Bazley's projection for a perturbed oscillator in five dimensions

(a) A particle in five dimensions has H = −∇² + V with V = V₀ + P, V₀ = 4r² and P = 2/r⁴ (ħ²/2m = 1). E₀ is its lowest energy. Bound E₀ from below using only matrix elements of 1/P.
(b) As in (a), with P = 4/r⁴.
(c) As in (a), with P = 12/r⁴.

Bounds are rounded outwards (lower ones down, upper ones up). Gaps and percentages come from the rounded numbers as printed.

(a) The ground state has no node, so work among radial states. Here ∇²ψ = ψ″ + 4ψ′/r, with weight r⁴.

With V₀ alone the levels are eₙ = 2(4n + 5), so E₀ ≥ 10. As P > 0, Cauchy–Schwarz gives P ≥ Σ|φᵢ⟩(M⁻¹)ᵢⱼ⟨φⱼ| over the first few eigenfunctions, with Mᵢⱼ = (φᵢ, φⱼ/P). This leaves all other levels unmoved. Here 1/P = r⁴/2. In units of ‖φ₀‖², integrals are averages over e^(−2r²), with ⟨rⁿ⁺²⟩/⟨rⁿ⟩ = (n + 5)/4.

Start with φ₀ = e^(−r²):
  M₀₀ = ⟨r⁴/2⟩ = 35/32
The lowest level moves to 10 + 32/35 = 382/35, which is under e₁ = 18 and so bounds E₀.

Add φ₁ = (1 − 4r²/5)e^(−r²), of energy 18 and squared norm 2/5:
  M₀₁ = ⟨r⁴/2 − 2r⁶/5⟩ = 35/32 − 63/32 = −7/8
  M₁₁ = ⟨r⁴/2 − 4r⁶/5 + 8r⁸/25⟩ = 35/32 − 63/16 + 693/160 = 119/80
On this span the operator is diag(e) + M⁻¹diag(‖φ‖²) = [[3694/315, 128/315], [64/63, 1166/63]]. Its characteristic equation 2205E² − 66668E + 477668 = 0 has no root below 11.66, which is under e₂ = 26 and so bounds E₀.

Upper bound. Take ψ = r²φ with φ = e^(−5r²/4). Averaging over the normalized φ², ⟨rⁿ⁺²⟩/⟨rⁿ⟩ = (n + 5)/5, so ⟨r²⟩ = 1, ⟨r⁴⟩ = 7/5 and ⟨r⁶⟩ = 63/25. Then
  norm = ⟨r⁴⟩ = 7/5
  kinetic = ⟨25r⁶/4 − 10r⁴ + 4r²⟩ = 63/4 − 14 + 4 = 23/4
  potential = ⟨4r⁶ + 2⟩ = 252/25 + 2 = 302/25
and E₀ ≤ (23/4 + 302/25)/(7/5) = 1783/140 < 12.74.

So 11.66 ≤ E₀ ≤ 12.74, a gap of 40% of the shift that P causes (2.68). Numerically (uncertified) E₀ ≈ 12.681. On the same scale the lower bounds 10.00, 10.91 and 11.66 miss it by 100%, 66% and 38%, and the upper by 2.2%.

(b) With V₀ alone the levels are eₙ = 2(4n + 5), so E₀ ≥ 10. Here 1/P = r⁴/4.

Start with φ₀ = e^(−r²):
  M₀₀ = ⟨r⁴/4⟩ = 35/64
The lowest level moves to 10 + 64/35 = 414/35, which is under e₁ = 18 and so bounds E₀.

Add φ₁ = (1 − 4r²/5)e^(−r²), of energy 18 and squared norm 2/5:
  M₀₁ = ⟨r⁴/4 − r⁶/5⟩ = 35/64 − 63/64 = −7/16
  M₁₁ = ⟨r⁴/4 − 2r⁶/5 + 4r⁸/25⟩ = 35/64 − 63/32 + 693/320 = 119/160
On this span the operator is diag(e) + M⁻¹diag(‖φ‖²) = [[4238/315, 256/315], [128/63, 1198/63]]. Its characteristic equation 2205E² − 71596E + 560484 = 0 has no root below 13.17, which is under e₂ = 26 and so bounds E₀.

Upper bound. Take ψ = (r² + r⁴)φ with φ = e^(−3r²/2). Averaging over the normalized φ², ⟨rⁿ⁺²⟩/⟨rⁿ⟩ = (n + 5)/6, so ⟨r²⟩ = 5/6, ⟨r⁴⟩ = 35/36, ⟨r⁶⟩ = 35/24, ⟨r⁸⟩ = 385/144 and ⟨r¹⁰⟩ = 5005/864. Then
  norm = ⟨r⁸ + 2r⁶ + r⁴⟩ = 385/144 + 35/12 + 35/36 = 105/16
  kinetic = ⟨9r¹⁰ − 6r⁸ − 11r⁶ + 4r⁴ + 4r²⟩ = 5005/96 − 385/24 − 385/24 + 35/9 + 10/3 = 7855/288
  potential = ⟨4r¹⁰ + 8r⁸ + 4r⁶ + 4r⁴ + 8r² + 4⟩ = 5005/216 + 385/18 + 35/6 + 35/9 + 20/3 + 4 = 14029/216
and E₀ ≤ (7855/288 + 14029/216)/(105/16) = 11383/810 < 14.06.

So 13.17 ≤ E₀ ≤ 14.06, a gap of 23% of the shift that P causes (3.95). Numerically (uncertified) E₀ ≈ 13.950. On the same scale the lower bounds 10.00, 11.82 and 13.17 miss it by 100%, 54% and 20%, and the upper by 2.8%.

(c) With V₀ alone the levels are eₙ = 2(4n + 5), so E₀ ≥ 10. Here 1/P = r⁴/12.

Start with φ₀ = e^(−r²):
  M₀₀ = ⟨r⁴/12⟩ = 35/192
The lowest level moves to 10 + 192/35 = 542/35, which is under e₁ = 18 and so bounds E₀.

Add φ₁ = (1 − 4r²/5)e^(−r²), of energy 18 and squared norm 2/5:
  M₀₁ = ⟨r⁴/12 − r⁶/15⟩ = 35/192 − 21/64 = −7/48
  M₁₁ = ⟨r⁴/12 − 2r⁶/15 + 4r⁸/75⟩ = 35/192 − 21/32 + 231/320 = 119/480
On this span the operator is diag(e) + M⁻¹diag(‖φ‖²) = [[2138/105, 256/105], [128/21, 442/21]]. Its characteristic equation 735E² − 30436E + 304076 = 0 has no root below 16.834, which is under e₂ = 26 and so bounds E₀.

Upper bound. Take ψ = (r² + 15r⁴/2)φ with φ = e^(−5r²/4). Averaging over the normalized φ², ⟨rⁿ⁺²⟩/⟨rⁿ⟩ = (n + 5)/5, so ⟨r²⟩ = 1, ⟨r⁴⟩ = 7/5, ⟨r⁶⟩ = 63/25, ⟨r⁸⟩ = 693/125 and ⟨r¹⁰⟩ = 9009/625. Then
  norm = ⟨225r⁸/4 + 15r⁶ + r⁴⟩ = 6237/20 + 189/5 + 7/5 = 7021/20
  kinetic = ⟨5625r¹⁰/16 − 4125r⁸/4 + 2725r⁶/4 + 110r⁴ + 4r²⟩ = 81081/16 − 22869/4 + 6867/4 + 154 + 4 = 19601/16
  potential = ⟨225r¹⁰ + 60r⁸ + 4r⁶ + 675r⁴ + 180r² + 12⟩ = 81081/25 + 8316/25 + 252/25 + 945 + 180 + 12 = 118074/25
and E₀ ≤ (19601/16 + 118074/25)/(7021/20) < 16.944.

So 16.834 ≤ E₀ ≤ 16.944, a gap of 1.6% of the shift that P causes (6.90). Numerically (uncertified) E₀ ≈ 16.9020. On the same scale the lower bounds 10.000, 15.485 and 16.834 miss it by 100%, 21% and 0.99%, and the upper by 0.61%.